Six neutrons in the 0i13/2 shell with a Gaussian force: bounds on the lowest I = 3 level

Six neutrons occupy one j = 13/2 orbit, a finite basis of 14 states, as in the simplest model of ¹⁸⁸Pb on a ¹⁸²Pb core. In MeV,
H = −2 n₀ − 1.38 n₂ − 0.67 n₄ − 0.22 n₆ + 0.07 n₈ + 0.36 n₁₀ + 0.88 n₁₂,
where n_J counts the pairs of angular momentum J = 0, 2, …, 12. The pair energies come, scaled and rounded, from an attraction ∝ exp(−r²/μ²) in even partial waves, and a repulsion half as strong in odd ones, with μ = 1.5 in units of the oscillator length. Bound E, the lowest of the five levels with total spin I = 3.

Bounds are rounded outwards (lower ones down, upper ones up), and the certificate's collected terms down. Gaps and percentages come from the printed numbers.

⟨H⟩ depends only on the mean n_J ≥ 0, so minimizing it under any conditions that every state obeys bounds E from below. There are 6·5/2 = 15 pairs, so E ≥ 15·(−2) = −30. Written as a sum over pairs, I² fixes X = 6 n₂ + 20 n₄ + 42 n₆ + 72 n₈ + 110 n₁₀ + 156 n₁₂ at I(I + 1) + 6·4·j(j + 1) = 12 + 1170 = 1182. These sum rules give −8.18, at n₀ = 193/26 and n₁₂ = 197/26.

The square of the rank-k multipole operator (k = 2, …, 13) can't be negative. Recoupled into pairs, it is G_k = 6 + 2 Σ R_k(J) n_J ≥ 0, with R_k(J) = −14{13/2 13/2 J; 13/2 13/2 k} (a 6j symbol). With v particles unpaired (the seniority), the quasi-spin Casimir gives n₀ = (6 − v)(10 − v)/28. The levels divide into 1 with v = 4 and 4 with v = 6, so n₀ ≤ 3/7.

Of these 13 inequalities the minimum violates seven. Each step imposes the violated one that raises the bound most. Only the closest runners-up are named, and bounds come from the unrounded minima.
1. G₁₃ ≈ 6 − 2 n₀ − 1.3 n₂ − 0.4673 n₄ − 0.0885 n₆ − 0.008 n₈ − 0.0003 n₁₀ − 3×10⁻⁶ n₁₂ is −8.85 there. Imposing G₁₃ ≥ 0 gives E ≥ −2.72, at n₀ ≈ 2.90, n₆ ≈ 2.19 and n₁₀ ≈ 9.91. In its place, G₃ (which was −14) would give −3.14, n₀ ≤ 3/7 would give −4.48 and G₅ (which was −15) would give −5.46.
2. G₃ = 6 − (48620 n₀ + 31603 n₂ + 2105 n₄ − 19994 n₆ − 16654 n₈ + 10725 n₁₀ + 17303 n₁₂)/24310 is −2.4 there. Imposing G₃ ≥ 0 gives E ≥ −2.54, at n₀ ≈ 2.98, n₈ ≈ 4.91, n₁₀ ≈ 6.10 and n₁₂ ≈ 1.01. In its place, G₇ (which was −8.1) would give −2.56, n₀ ≤ 3/7 would give −2.57 and G₉ (which was −2.2) would give −2.68.
3. Imposing n₀ ≤ 3/7 gives E ≥ −1.88, at n₀ = 3/7, n₂ ≈ 3.924, n₈ ≈ 5.075, n₁₀ ≈ 1.657 and n₁₂ ≈ 3.915. In its place, G₉ (which was −5.4) would give −2.24.
4. G₅ = 6 − (184756 n₀ + 39083 n₂ − 81415 n₄ − 2886 n₆ + 64614 n₈ − 60159 n₁₀ + 73931 n₁₂)/92378 is −2.12 there. Imposing G₅ ≥ 0 gives E ≥ −1.80, at n₀ = 3/7, n₂ ≈ 3.67, n₈ ≈ 4.67, n₁₀ ≈ 3.21 and n₁₂ ≈ 3.02. In its place, G₁₀ (which was −0.72) would give −1.81.
5. G₁₀ = 6 + (50388 n₀ − 24225 n₂ + 14877 n₄ − 2910 n₆ − 17610 n₈ − 3607 n₁₀ − 117 n₁₂)/25194 is −0.41 there. Imposing G₁₀ ≥ 0 gives E ≥ −1.76, at n₀ = 3/7, n₂ ≈ 3.652, n₆ ≈ 0.5894, n₈ ≈ 4.068, n₁₀ ≈ 2.921 and n₁₂ ≈ 3.340.
Now all 13 hold, and G₁₃ is no longer tight. For a certificate, subtract the conditions with rounded multipliers, collect terms, and give all 15 pairs the lowest coefficient:
H ≥ H − 0.2745 G₃ − 0.5942 (3/7 − n₀) − 0.02564 G₅ − 0.09705 G₁₀ − 0.01344 (X − 1182)
≥ 13.2482 − 0.9997 n₀ − 0.9997 n₂ − 0.9950 n₄ − 0.9999 n₆ − 1.0000 n₈ − 1.0001 n₁₀ − 1.0003 n₁₂
≥ 13.2482 − 15·1.0003 ≥ −1.76.
Leaving out one group at a time, the linear program falls to −4.42 without the odd-rank G_k, to −2.19 without seniority and to −1.80 without the even-rank G_k.

Trial states in this sector bound E from above. The one of seniority 4, with n_J ≈ 0.43, 1.38, 1.67, 2.33, 2.70, 3.59, 2.91, gives E ≤ −0.35. One of greatest G₂, with n_J ≈ 0.06, 1.91, 2.03, 2.42, 2.52, 2.16, 3.91, gives E ≤ −0.25. The best I = 3 vector in 139 determinants (40 ms), with n_J ≈ 0.30, 1.72, 1.40, 2.13, 2.98, 3.69, 2.78, gives E ≤ −0.39. The best vector's excess of 1.37 MeV over −1.76 comes from the certificate's terms (multiplier times value in the unrounded state), led by 0.2745·3.22 for G₃ (65%), 0.09705·2.90 for G₁₀ (21%), 0.02564·4.06 for G₅ (8%) and 0.5942·0.130 for (3/7 − n₀) (6%).

For O of the form a†a†a† (T1) or a†a†a (T2), the three-body terms of O†O + OO† ≥ 0 cancel, which leaves 34 matrix conditions on the n_J, of size ≤ 7. Step 5 violates 19, above all T2 at rank 7/2. That one implies −49 n₀ − 74 n₂ + 176 n₄ + 57 n₆ − 42 n₈ + 72 n₁₀ − 42 n₁₂ ≥ 0, where step 5 has −358, and this cut alone gives −1.62. With all 34, a minimum (uncertified) has n_J ≈ 0.43, 2.58, 1.22, 1.64, 2.42, 3.21, 3.50.
conditions | E ≥ | gap | time
sum rules | −8.18 | 308% | <1 ms
linear program | −1.76 | 54% | 2 ms
+ T1 | −1.61 | 48% | 30 ms
+ T2 | −1.20 | 32% | 70 ms
Gaps to the upper bound are shares of the 2.53 MeV of binding below 2.14, the mean energy of all states. So −1.20 ≤ E ≤ −0.39 MeV, with the lower bound from the T2 row, whose own certificate isn't printed.

Nearby spins have these numbers of levels, two lower bounds and upper bound.
I | levels | linear program | + T1, T2 | E ≤
0 | 4 | −2.36 | −2.19 | −2.17
1 | 1 | −1.64 | −1.04 | 0.61
2 | 7 | −2.09 | −1.65 | −1.46
3 | 5 | −1.76 | −1.20 | −0.39
4 | 11 | −1.89 | −1.47 | −0.98
5 | 7 | −1.51 | −0.97 | −0.29
6 | 13 | −1.58 | −1.19 | −0.50
7 | 9 | −1.17 | −0.64 | 0.07
The ground state lies at or below −2.17. Run on all 24 possible spins, listed or not, the linear program proves that it has I = 0, the least bound among the rest being −2.09 at I = 2.